The critical coupling of a confined well on the half-line

(a) A particle on the half-line is kept in 0 < x < 1, with ψ(0) = 0 and ψ = 0 at x = 1. It has H = p² − λv, with ħ = 1 and v = 3 − x. Enclose the coupling λ₁ above which it has a negative level.
(b) As in (a), with v = 4 − x.

Bounds are rounded outwards (lower ones down, upper ones up), and β is rounded up. Gaps and percentages come from the rounded numbers as printed.

(a) Writing ψ = xf(x) makes f a radial function in 3 dimensions, with ∇²f = f″ + 2f′/x and weight x². The wall sets f(1) = 0. Let G invert f ↦ −∇²f; here Gxⁿ = (1 − xⁿ⁺²)/((n + 2)(n + 3)). Then 1/λ₁ is the top eigenvalue of the positive Birman–Schwinger operator K = Gv. The trace of K is (Gv)(0) = 1/2 − 1/12 = 5/12, so λ₁ ≥ 12/5 = 2.4.

For f > 0 and g = Kf, −∇²g = vf, so Barta's inequality and the Rayleigh quotient of g give inf f/g ≤ λ₁ ≤ ∫vfg/∫vg². Integrals use ∫xⁿ = 1/(n + 3) with the weight.

With f = 1 − x², vf = 3 − x − 3x² + x³ and g = (1/60)h, where h = 18 − 30x² + 5x³ + 9x⁴ − 2x⁵.
  (18 + 18x − 12x² − 7x³ + 2x⁴)(f/g − 10/3) = 40x² + 70x³/3 − 20x⁴/3 = x³(70/3 − 20x/3) + 40x² ≥ 0
  ∫vfh = 18 − 9/2 − 144/5 + 21/2 + 16 − 15/2 − 20/9 + 3/2 − 2/11 = 1384/495
  ∫vh² = 324 − 81 − 648 + 270 + 3492/7 − 585/2 − 391/3 + 229/2 − 27/11 − 169/12 + 48/13 − 2/7 = 509219/12012
So λ₁ ≥ 10/3 > 3.333 and λ₁ ≤ 60·(1384/495)/(509219/12012) < 3.958.

By the trace, K's other eigenvalues are at most 5/12 − 509219/2015104 ≤ 0.17 = β. This f has ∫vf² = 1 − 1/4 − 6/5 + 1/3 + 3/7 − 1/8 = 157/840, and Temple's inequality for K gives λ₁ ≥ (∫vfg − β∫vf²)/(∫vg² − β∫vfg) = (346/7425 − 0.17·(157/840))/(509219/43243200 − 0.17·(346/7425)) > 3.846.

So 3.846 ≤ λ₁ ≤ 3.958, a gap of 2.8% of λ₁ itself. Numerically (uncertified) λ₁ ≈ 3.9410. On the same scale the lower bounds 2.400, 3.333 and 3.846 miss it by 39%, 15% and 2.4%, and the upper by 0.43%.

(b) The trace of K is (Gv)(0) = 2/3 − 1/12 = 7/12, so λ₁ ≥ 12/7 > 1.714.

With f = 1 − x², vf = 4 − x − 4x² + x³ and g = (1/60)h, where h = 25 − 40x² + 5x³ + 12x⁴ − 2x⁵.
  (5 − 2x²)(5 + 5x − x²)(f/g − 12/5) = 36x² + 24x³ − 24x⁴/5 = x³(24 − 24x/5) + 36x² ≥ 0
  ∫vfh = 100/3 − 25/4 − 52 + 85/6 + 29 − 10 − 41/9 + 2 − 2/11 = 2183/396
  ∫vh² = 2500/3 − 625/4 − 1600 + 500 + 8550/7 − 525 − 360 + 411/2 + 216/11 − 79/3 + 64/13 − 2/7 = 468277/4004
So λ₁ ≥ 12/5 = 2.4 and λ₁ ≤ 60·(2183/396)/(468277/4004) < 2.829.

By the trace, K's other eigenvalues are at most 7/12 − 1404831/3973060 ≤ 0.23 = β. This f has ∫vf² = 4/3 − 1/4 − 8/5 + 1/3 + 4/7 − 1/8 = 221/840, and Temple's inequality for K gives λ₁ ≥ (∫vfg − β∫vf²)/(∫vg² − β∫vfg) = (2183/23760 − 0.23·(221/840))/(468277/14414400 − 0.23·(2183/23760)) > 2.762.

So 2.762 ≤ λ₁ ≤ 2.829, a gap of 2.4% of λ₁ itself. Numerically (uncertified) λ₁ ≈ 2.8174. On the same scale the lower bounds 1.714, 2.400 and 2.762 miss it by 39%, 15% and 2.0%, and the upper by 0.41%.